Lower bounds from smaller clusters, for charges (+2, +3, −2, −3) of masses (3, 2, 1, 1)

Four point charges move in continuous three-dimensional space, with H = Σ pᵢ²/2mᵢ + Σᵢ<ⱼ qᵢqⱼ/rᵢⱼ and ħ = 1. Particles 1 to 4 have charges +2, +3, −2, −3 and masses 3, 2, 1, 1. E is the bottom of the spectrum, at zero total momentum. Labels such as 13 name groups of particles. Bound E by splitting H.

Bounds are rounded outwards (lower ones down, upper ones up), with each ν in the sums over pairs rounded down. Gaps, and percentages of them, come from the printed numbers.

If H is split into pieces, E is at least the sum of their ground energies. An attraction −g/r with kinetic energy νk²/2, where the momentum k is conjugate to the separation, has the ground energy −g²/(2ν). An isolated pair has ν = 1/mᵢ + 1/mⱼ:
attracting pairs | g | ν | energy alone
13 | 4 | 4/3 | −6
14 | 6 | 4/3 | −13.5
23 | 6 | 1.5 | −12
24 | 9 | 1.5 | −27

Drop the repulsions (12, 34) and divide each particle's kinetic energy equally among its attractions. Rounded down, the pairs get ν₁₃ = ν₁₄ = 2/3; ν₂₃ = ν₂₄ = 0.75, so E ≥ −½[16/(2/3) + 36/(2/3) + 36/0.75 + 81/0.75] = −117.00. Better, particle 1 gives 0.23 to 13 and 0.77 to 14; 2 gives 0.11 to 23 and 0.89 to 24; 3 gives 0.38 to 13 and 0.62 to 23; 4 gives 0.42 to 14 and 0.58 to 24. Then ν₁₃ = 0.4566; ν₁₄ = 0.6766; ν₂₃ = 0.675; ν₂₄ = 1.025, and E ≥ −½[16/0.4566 + 36/0.6766 + 36/0.675 + 81/1.025] ≥ −110.31.

At zero total momentum p₁ can be eliminated, and any combination Σcₙpₙ with cⱼ − cᵢ = 1 (and c₁ = 0) is conjugate to the separation of i and j. A semidefinite program picks
k₁₃ = 0.378p₂ + p₃ + 0.274p₄, ν₁₃ = 0.72
k₁₄ = 0.567p₂ + 0.375p₃ + p₄, ν₁₄ = 0.922
k₂₃ = −0.351p₂ + 0.649p₃ − 0.146p₄, ν₂₃ = 1.057
k₂₄ = −0.488p₂ − 0.169p₃ + 0.512p₄, ν₂₄ = 1.272
To three decimals, Σνk² is 0.832p₂² + 1.331p₃² + 1.332p₄² + 0.665p₂·p₃ + 0.667p₂·p₄ + 0.666p₃·p₄, and twice the kinetic energy is 0.833p₂² + 1.333p₃² + 1.333p₄² + 0.667p₂·p₃ + 0.667p₂·p₄ + 0.667p₃·p₄. Unrounded, the latter minus the former is positive semidefinite. So E ≥ −½[16/0.72 + 36/0.922 + 36/1.057 + 81/1.272] ≥ −79.51.

A triple can also keep part of a repulsion. Each takes a positive part of the kinetic form, which fixes its three ν (rounded here, with their shares of the isolated values; the rest of each is spent in triples that lack that pair). Its energy is at least inf (hφ)/φ for its Hamiltonian h and any φ > 0 (Barta). Here log φ is a polynomial of 255 terms in compactified distances, and Bernstein expansions verify the infimum. With optimized shares:
134: potential −2.04/r₁₃ − 1.08/r₁₄ + 1.32/r₃₄, with ν₁₃ = 0.5576 (42%), ν₁₄ = 0.2534 (19%), ν₃₄ = 0.0922 (4.6%). Its pair 13 alone would have −3.732, and the triple is above −3.757.
234: potential −4.74/r₂₃ − 3.78/r₂₄ + 4.68/r₃₄, with ν₂₃ = 0.9084 (61%), ν₂₄ = 0.5954 (40%), ν₃₄ = 0.3164 (16%). Its pair 23 alone would have −12.37, and the triple is above −12.499.
123: potential −1.96/r₁₃ − 1.26/r₂₃ + 0.96/r₁₂, with ν₁₃ = 0.6132 (46%), ν₂₃ = 0.4767 (32%), ν₁₂ = 0.0315 (3.8%). Its pair 13 alone would have −3.132, and the triple is above −3.851.
124: potential −4.92/r₁₄ − 5.22/r₂₄ + 5.04/r₁₂, with ν₁₄ = 0.9943 (75%), ν₂₄ = 0.8999 (60%), ν₁₂ = 0.1073 (13%). Its pair 24 alone would have −15.14, and the triple is above −15.679.
So E ≥ −3.757 − 12.499 − 3.851 − 15.679 ≥ −35.79.

From above, 200 correlated Gaussians give E ≤ −33.10, in ball arithmetic. Relative to that energy:
pieces | E ≥ | gap | seconds
pairs, equal shares | −117.00 | 253% | –
pairs, tuned shares | −110.31 | 233% | –
pairs, mixed momenta | −79.51 | 140% | 0.04
triples | −35.79 | 8.1% | 110
Thus −35.79 ≤ E ≤ −33.10, from the row for triples. Triples close 94% of the gap that pairs leave.

The rest is uncertified. The triples' own trial energies add up to −35.55, so up to about 8.9% of their gap comes from bounding them, and the rest from the splitting. With the repulsions dropped, the best triples would give about −76.8. In the Gaussian state the repulsion is 8.82 (12) and 8.16 (34), or 37% of the pairs' gap of 46.41. Each triple's mean in that state exceeds its bound. The last column is the loss, relative to |E|, of the best splitting without that triple and its copies.
triple | mean | excess, over all copies | loss without it
134 | −3.299 | 0.458 | 2.3%
234 | −11.432 | 1.067 | 27%
123 | −3.383 | 0.468 | 2.0%
124 | −14.991 | 0.688 | 43%

The relaxations' optimal ⟨1/r⟩, beside the Gaussian state's:
pairs | coupling | pairs' optimum | triples' optimum | Gaussians
12 | +6 | dropped | 2.1 | 1.47
13 | −4 | 5.56 | 3.1 | 2.91
14 | −6 | 6.51 | 3.1 | 1.72
23 | −6 | 5.68 | 2.8 | 1.58
24 | −9 | 7.08 | 5.1 | 5.75
34 | +6 | dropped | 1.7 | 1.36